H in a harmonic well, m = 2: a lower bound from the local energy, built term by term

An electron moves at distance r from a charge 1 fixed at the origin, and at distance ρ from the z axis. A harmonic trap centred on the origin has frequency 0.15 along z and 0 across. E is the lowest level with angular momentum 2 about the z axis. In atomic units
  H = −∇²/2 + V, with V = 9z²/800 − 1/r.
A large variational calculation gives E ≈ 0.002134 (computed), and the continuum for this symmetry starts at 0.075. The task is to prove a lower bound without a basis set.

The configurations are 0 ≤ ρ ≤ r, and V = −1/r + 9r²/800 − 9ρ²/800. The lowest state is unique and has no nodes beyond those that its symmetry forces, so it is χ times a function of r and ρ, where χ = (x + iy)². As ∇²χ = 0, ∇²(χf) = χΔf, where Δf = ∇²f + 2∇χ·∇f/χ. Then
  |∇r|² = 1, |∇ρ|² = 1, ∇r·∇ρ = ρ/r, Δr = 6/r, Δρ = 5/ρ.

The local energy of φ = χ exp(−S) is
  W = Hφ/φ = V + ΔS/2 − |∇S|²/2.
For any state ψ of this form, integration by parts gives ⟨ψ|H − W|ψ⟩ = ∫|∇ψ − ψ∇φ/φ|²/2 ≥ 0, so E ≥ inf W (Barta's inequality). Here S must be finite inside the region. It may have cusps, but no kink across a surface, which would add a delta function to W. W is concave in the coefficients of S, so optimizing them is a convex problem with one constraint for each configuration, and only a few constraints are active. Adding a multiple of f to S changes W at the rate Δf/2 − ∇S·∇f. It can raise the best bound by at most its coefficient times the sum of these rates, weighted by the active constraints' Lagrange multipliers. Limits are for ε → 0⁺. Where W diverges, the constraint is that its leading coefficient is not negative, and the rates are those of that coefficient. The rates use the printed coefficients. Multipliers and optimized values are only computed. The multipliers add up to 1, apart from those where W diverges, and negligible ones are left out. “Proved” means that W ≥ the bound, with its denominators cleared, was verified rigorously for all configurations by Bernstein subdivision. Proved bounds are rounded down, and the gaps and their percentages come from the bounds and E as printed.

Start with S = αr, for which
  W = (3α − 1)/r − α²/2 + 9r²/800 − 9ρ²/800.
With α = 0.34, E ≥ −0.058 is proved, which leaves a gap of 0.060 to the computed E.
At the optimum, the active constraints are:
  (1) r = 1/ε, ρ = 1/ε (far away, perpendicular to the axis): W → −α²/2, multiplier 0.78
  (2) r = 2, ρ = 2 (perpendicular to the axis): W = −α²/2 + 3α/2 − 1/2, multiplier 0.22
Constraint (2) lies on r = ρ, where
  W = (3α − 1)/ρ − α²/2.

Each new term comes from a scan of simple ones, with constants sized from the variational wave function. Every candidate in turn is added, with all the coefficients roughly optimized, and one is picked by how much of the gap it closes, with a penalty for a long Δf. The other candidates shown are sampled afterwards, favouring those that gain, but leaving out any that beat it or nearly tie. Pairs of the candidates shown are tried too, though some may be skipped. A pair is kept only if it looks clearly better than those tried that include the term picked and have no tiny coefficient. The search also tries dropping a term that it added earlier, or changing any constant in it. These tries are reported only when they are adopted.

Round 1. About 90 candidates are tried for a term βf, including these:
  f = ρ²/(300 + r²), Δf = 12/(300 + r²) − 22ρ²/(300 + r²)² + 8r²ρ²/(300 + r²)³.
  f = r(r² − ρ²)/(30 + r), Δf = 12r/(30 + r) − 10ρ²/(r(30 + r)) − 12r²/(30 + r)² + 12ρ²/(30 + r)² + 2r³/(30 + r)³ − 2rρ²/(30 + r)³.
  f = ρ⁴/r², Δf = 32ρ²/r² − 22ρ⁴/r⁴. It makes ε²W → −2β² at r = 1/ε, ρ = 1/ε, so β = 0.
  f = r(r² − ρ²)/(3 + r), Δf = 12r/(3 + r) − 10ρ²/(r(3 + r)) − 12r²/(3 + r)² + 12ρ²/(3 + r)² + 2r³/(3 + r)³ − 2rρ²/(3 + r)³.
  f = r²ρ²/(300 + r²), Δf = 12r²/(300 + r²) + 22ρ²/(300 + r²) − 30r²ρ²/(300 + r²)² + 8r⁴ρ²/(300 + r²)³. It makes ε²W → −2β² at r = 1/ε, ρ = 1/ε, so β = 0.
One more from the sample is left out, because its weighted sum of rates is unreliable.
With all the coefficients optimized again:
  f | rates at (1), (2) | weighted sum | best β | bound
  ρ²/(300 + r²) | 0, 0.015 | 0.0033 | no gain (meaning under about 1% of what is left to gain)
  r(r² − ρ²)/(30 + r) | 1, 0.063 | 0.79 | 0.075 | −0.039
  r(r² − ρ²)/(3 + r) | 1, 0.4 | 0.87 | 0.071 | −0.003
Keep r(r² − ρ²)/(3 + r), so that S = αr + βr(r² − ρ²)/(3 + r).
With β = 0.0705 and α = 0.368, E ≥ −0.0036 is proved, which leaves a gap of 0.0057.
At the optimum, the active constraints are:
  (1) r = 7.4, ρ = 7.4 (perpendicular to the axis): W = −α²/2 + 15α/37 + 37β/52 − 5/37, multiplier 0.97
  (2) r = 9, ρ = 0 (along the axis): multiplier 0.03
Constraint (2) lies on ρ = 0, where
  W = (3α − 1)/r + 9r²/800 + 6βr/(3 + r) − 6βr²/(3 + r)² + βr³/(3 + r)³ − (α + 3βr²/(3 + r) − βr³/(3 + r)²)²/2.

Round 2. About 80 candidates are tried for a term γf, including these:
  f = ρ², Δf = 12. It makes ε²W → −2γ² at r = 1/ε, ρ = 1/ε, so γ = 0.
  f = ρ, Δf = 5/ρ. It makes εW → 5γ/2 at r = 2 + ε, ρ = ε, so γ ≥ 0.
  f = ρ²/r, Δf = 12/r − 8ρ²/r³.
  f = rρ²/(100 + r²), Δf = 12r/(100 + r²) + 10ρ²/(r(100 + r²)) − 26rρ²/(100 + r²)² + 8r³ρ²/(100 + r²)³.
  f = ρ⁴/r³, Δf = 32ρ²/r³ − 30ρ⁴/r⁵.
With all the coefficients optimized again:
  f | rates at (1), (2) | weighted sum | best γ | bound
  ρ | −0.030, +∞ | +∞ | 0.0064 | −0.0033
  ρ²/r | −0.098, 0.67 | −0.075 | −0.023 | −0.0023
  rρ²/(100 + r²) | 0.031, 0.30 | 0.039 | 0.014 | −0.0030
  ρ⁴/r³ | −0.23, 0 | −0.22 | −0.017 | 0.0001
Keep ρ⁴/r³, so that S = αr + βr(r² − ρ²)/(3 + r) + γρ⁴/r³.
With γ = −0.017, β = 0.0697 and α = 0.378, E ≥ 0 is proved, which leaves a gap of 0.0021.
At the optimum, the active constraints are:
  (1) r = 9, ρ = 9 (perpendicular to the axis): W = −α²/2 − αγ − γ²/2 + α/3 + 3β/4 + γ/9 − 1/9, multiplier 0.64
  (2) r = 5.26, ρ = 4.81 (at 66° to the axis): multiplier 0.34
  (3) r = 9, ρ = 0 (along the axis): multiplier 0.02

Round 3. About 80 candidates are tried for a term δf, including these:
  f = ρ²/(10 + r), Δf = 12/(10 + r) − 10ρ²/(r(10 + r)²) + 2ρ²/(10 + r)³.
  f = ρ²/r.
  f = ρ⁴/(3 + r)², Δf = 32ρ²/(3 + r)² − 28ρ⁴/(r(3 + r)³) + 6ρ⁴/(3 + r)⁴. It makes ε²W → −2δ² at r = 1/ε, ρ = 1/ε, so on its own it needs δ = 0.
  f = (r² − ρ²)/(3 + r)², Δf = 2/(3 + r)² − 20r/(3 + r)³ + 20ρ²/(r(3 + r)³) + 6r²/(3 + r)⁴ − 6ρ²/(3 + r)⁴.
  f = ρ²/(3 + ρ), Δf = 12/(3 + ρ) − 9ρ/(3 + ρ)² + 2ρ²/(3 + ρ)³.
  f = r/(30 + ρ²), Δf = 6/(r(30 + ρ²)) − 12r/(30 + ρ²)² − 4ρ²/(r(30 + ρ²)²) + 8rρ²/(30 + ρ²)³.
  f = r²ρ²/(30 + r²), Δf = 12r²/(30 + r²) + 22ρ²/(30 + r²) − 30r²ρ²/(30 + r²)² + 8r⁴ρ²/(30 + r²)³. It makes ε²W → −2δ² at r = 1/ε, ρ = 1/ε, so on its own it needs δ = 0.
With all the coefficients optimized again:
  f | rates at (1), (2), (3) | weighted sum | best δ | bound
  ρ²/(10 + r) | −0.058, 0.14, 0.32 | 0.017 | 0.023 | 0.00037
  ρ²/r | −0.14, 0.27, 0.67 | 0.016 | 0.026 | 0.00031
  (r² − ρ²)/(3 + r)² | 0.0069, −0.013, −0.078 | −0.0016 | −0.34 | 0.00035
  ρ²/(3 + ρ) | −0.073, 0.17, 2 | 0.051 | 0.024 | 0.00072
  r/(30 + ρ²) | 0.00079, −0.0028, −0.097 | −0.0024 | −0.43 | 0.00086
Some of their pairs, including the one that looked best, as δf + ηg:
  f | g | best δ, η | bound
  ρ²/(10 + r) | (r² − ρ²)/(3 + r)² | 0.018, −0.33 | 0.00055
  ρ²/(3 + ρ) | r/(30 + ρ²) | 0.0012, −0.41 | 0.00086
  ρ⁴/(3 + r)² | r²ρ²/(30 + r²) | −0.0036, 0.0036 | 0.00155
  ρ²/r | r/(30 + ρ²) | 0.0090, −0.47 | 0.00089
Keep ρ⁴/(3 + r)² and r²ρ²/(30 + r²), so that S = αr + βr(r² − ρ²)/(3 + r) + γρ⁴/r³ + δρ⁴/(3 + r)² + ηr²ρ²/(30 + r²).
With η = 0.0036, δ = −0.0036, γ = −0.0113, β = 0.07123 and α = 0.3635, E ≥ 0.00154 is proved, which leaves a gap of 0.00059.
At the optimum, the active constraints are:
  (1) r = 14.2, ρ = 14.2 (perpendicular to the axis): multiplier 0.53
  (2) r = 3.48, ρ = 3.31 (at 72° to the axis): multiplier 0.24
  (3) r = 7.22, ρ = 6.76 (at 69° to the axis): multiplier 0.22
  (4) r = 10, ρ = 0 (along the axis): multiplier 0.01
  (5) r = 1/ε, ρ = 1/ε (far away, perpendicular to the axis): ε²W → −2δ² − 4δη − 2η², multiplier 11000000

Round 4. About 70 candidates are tried for a term ζf, including these:
  f = ln(3 + ρ), Δf = 5/(ρ(3 + ρ)) − 1/(3 + ρ)². It makes εW → 5ζ/6 at r = 2 + ε, ρ = ε, so ζ ≥ 0.
  f = ln(10 + ρ), Δf = 5/(ρ(10 + ρ)) − 1/(10 + ρ)². It makes εW → ζ/4 at r = 2 + ε, ρ = ε, so ζ ≥ 0.
  f = (r² − ρ²)²/(30 + r)², Δf = 2(5400r − 60r² + 420ρ² − 5r³ + 11rρ²)(r² − ρ²)/(r(30 + r)⁴).
  f = ρ⁴/(10 + r)⁴, Δf = 32ρ²/(10 + r)⁴ − 56ρ⁴/(r(10 + r)⁵) + 20ρ⁴/(10 + r)⁶.
With all the coefficients optimized again:
  f | rates at (1), (2), (3), (4), (5) | weighted sum | best ζ | bound
  ln(3 + ρ) | −0.013, 0.053, −0.0034, +∞, 0 | +∞ | 0.015 | 0.00163
  ln(10 + ρ) | −0.0089, 0.028, −0.00068, +∞, 0 | +∞ | 0.036 | 0.00163
  (r² − ρ²)²/(30 + r)² | 0, 0.0051, 0.0080, −3.3, 0 | −0.030 | −0.0055 | 0.00166
  ρ⁴/(10 + r)⁴ | −0.0033, 0.0023, 0.0014, 0, 0 | −0.00089 | −0.19 | 0.00163
Keep (r² − ρ²)²/(30 + r)², so that S = αr + βr(r² − ρ²)/(3 + r) + γρ⁴/r³ + δρ⁴/(3 + r)² + ηr²ρ²/(30 + r²) + ζ(r² − ρ²)²/(30 + r)².
With ζ = −0.005, η = 0.0032, δ = −0.0032, γ = −0.0097, β = 0.07178 and α = 0.363, E ≥ 0.00163 is proved, which leaves a gap of 0.00050.
At the optimum, the active constraints are:
  (1) r = 7.5, ρ = 7.2 (at 74° to the axis): multiplier 0.597
  (2) r = 11.8, ρ = 11.8 (perpendicular to the axis): multiplier 0.27
  (3) r = 3.78, ρ = 3.72 (at 80° to the axis): multiplier 0.13
  (4) r = 9, ρ = 0 (along the axis): multiplier 0.003
  (5) r = 1/ε, ρ = 1/ε (far away, perpendicular to the axis): ε²W → −2δ² − 4δη − 2η², multiplier 250000
  (6) r = 1/ε + 50, ρ = 1/ε (far away, perpendicular to the axis): ε²W → −2δ² − 4δη − 2η², multiplier 2000

Round 5. About 55 candidates are tried for a term κf, including these:
  f = ln(10 + r² − ρ²), Δf = 2/(10 + r² − ρ²) − 4r²/(10 + r² − ρ²)² + 4ρ²/(10 + r² − ρ²)².
  f = (r² − ρ²)²/r², Δf = −10 + 32ρ²/r² − 22ρ⁴/r⁴.
  f = ρ²/r.
  f = r/(100 + ρ²), Δf = 6/(r(100 + ρ²)) − 12r/(100 + ρ²)² − 4ρ²/(r(100 + ρ²)²) + 8rρ²/(100 + ρ²)³.
  f = r²/(100 + r²), Δf = 14/(100 + r²) − 22r²/(100 + r²)² + 8r⁴/(100 + r²)³.
With all the coefficients optimized again:
  f | rates at (1), (2), (3), (4), (5), (6) | weighted sum | best κ | bound
  ln(10 + r² − ρ²) | −0.070, 0.1, 0.071, −0.29, 0, 0 | −0.0064 | no gain
  (r² − ρ²)²/r² | 0.22, 0, 0.17, −31, 0, 0 | 0.060 | 0.0013 | 0.00170
  ρ²/r | 0.025, −0.20, 0.23, 0.67, 0, 0 | −0.0072 | −0.016 | 0.00171
  r/(100 + ρ²) | −0.00067, 0.00015, 0.0023, −0.017, 0, 0 | −0.00011 | −3.7 | 0.00177
  r²/(100 + r²) | −0.0040, −0.0070, 0.028, −0.063, 0, 0 | −0.00083 | −0.040 | 0.00167
Keep r/(100 + ρ²), so that S = αr + βr(r² − ρ²)/(3 + r) + γρ⁴/r³ + δρ⁴/(3 + r)² + ηr²ρ²/(30 + r²) + ζ(r² − ρ²)²/(30 + r)² + κr/(100 + ρ²).
With κ = −3.7, ζ = −0.057, η = −0.0034, δ = 0.0034, γ = −0.0114, β = 0.07623 and α = 0.3926, E ≥ 0.00176 is proved, which leaves a gap of 0.00037.
At the optimum, the active constraints are:
  (1) r = 7.94, ρ = 7.47 (at 70° to the axis): multiplier 0.404
  (2) r = 11.2, ρ = 11.2 (perpendicular to the axis): multiplier 0.38
  (3) r = 4.19, ρ = 4.14 (at 81° to the axis): multiplier 0.21
  (4) r = 6.7, ρ = 0 (along the axis): multiplier 0.004
  (5) r = 0.92, ρ = 0.75 (at 55° to the axis): multiplier 0.002
  (6) r = 1/ε, ρ = 1/ε (far away, perpendicular to the axis): ε²W → −2δ² − 4δη − 2η², multiplier 110000

Round 6. About 45 candidates are tried for a term νf, including these:
  f = r²/(300 + r²), Δf = 14/(300 + r²) − 22r²/(300 + r²)² + 8r⁴/(300 + r²)³.
  f = ρ⁴/(3 + r)⁴, Δf = 32ρ²/(3 + r)⁴ − 56ρ⁴/(r(3 + r)⁵) + 20ρ⁴/(3 + r)⁶.
  f = rρ²/(100 + r²).
  f = ln(1 + r² − ρ²), Δf = 2/(1 + r² − ρ²) − 4r²/(1 + r² − ρ²)² + 4ρ²/(1 + r² − ρ²)².
  f = (r² − ρ²)²/(10 + r)³, Δf = 6(200r − 30r² + 70ρ² − 3r³ + 5rρ²)(r² − ρ²)/(r(10 + r)⁵).
  f = (r² − ρ²)/(300 + r²), Δf = 2/(300 + r²) − 22r²/(300 + r²)² + 22ρ²/(300 + r²)² + 8r⁴/(300 + r²)³ − 8r²ρ²/(300 + r²)³.
With all the coefficients optimized again:
  f | rates at (1), (2), (3), (4), (5), (6) | weighted sum | best ν | bound
  r²/(300 + r²) | −0.0029, −0.0040, 0.011, −0.022, 0.021, 0 | −0.00043 | −0.35 | 0.00184
  ρ⁴/(3 + r)⁴ | 0.00715, −0.0103, 0.00666, 0, 0.0271, 0 | 0.00043 | 0.022 | 0.00178
  rρ²/(100 + r²) | 0.0228, −0.137, 0.182, 0.277, 0.0785, 0 | −0.0034 | −0.040 | 0.00182
  ln(1 + r² − ρ²) | −0.37, 1, 0.18, −0.35, 0.24, 0 | 0.27 | no gain
  (r² − ρ²)²/(10 + r)³ | 0.00135, 0, 0.000816, −0.217, 0.00108, 0 | −0.00015 | −0.14 | 0.00178
  (r² − ρ²)/(300 + r²) | −0.0037, 0.0024, 0.0026, −0.039, 0.0025, 0 | −0.00019 | −0.40 | 0.00181
Keep r²/(300 + r²), so that S = αr + βr(r² − ρ²)/(3 + r) + γρ⁴/r³ + δρ⁴/(3 + r)² + ηr²ρ²/(30 + r²) + ζ(r² − ρ²)²/(30 + r)² + κr/(100 + ρ²) + νr²/(300 + r²).
With ν = −0.35, κ = −5.5, ζ = −0.07, η = −0.0052, δ = 0.0052, γ = −0.0124, β = 0.07758 and α = 0.4154, E ≥ 0.00183 is proved, which leaves a gap of 0.00030.

In all, S = 0.4154r + 0.07758r(r² − ρ²)/(3 + r) − 0.0124ρ⁴/r³ + 0.0052ρ⁴/(3 + r)² − 0.0052r²ρ²/(30 + r²) − 0.07(r² − ρ²)²/(30 + r)² − 5.5r/(100 + ρ²) − 0.35r²/(300 + r²)
gives E ≥ 0.00183. The gap is 0.51% of the first one, and 0.42% of the binding energy. Optimized, all the terms give 0.00184, and leaving out one that was added earlier would give:
  without r(r² − ρ²)/(3 + r): −0.0106
  without ρ⁴/r³: 0.00074
  without ρ⁴/(3 + r)²: 0.00179
  without r²ρ²/(30 + r²): 0.00179
  without (r² − ρ²)²/(30 + r)²: 0.00162
  without r/(100 + ρ²): 0.00166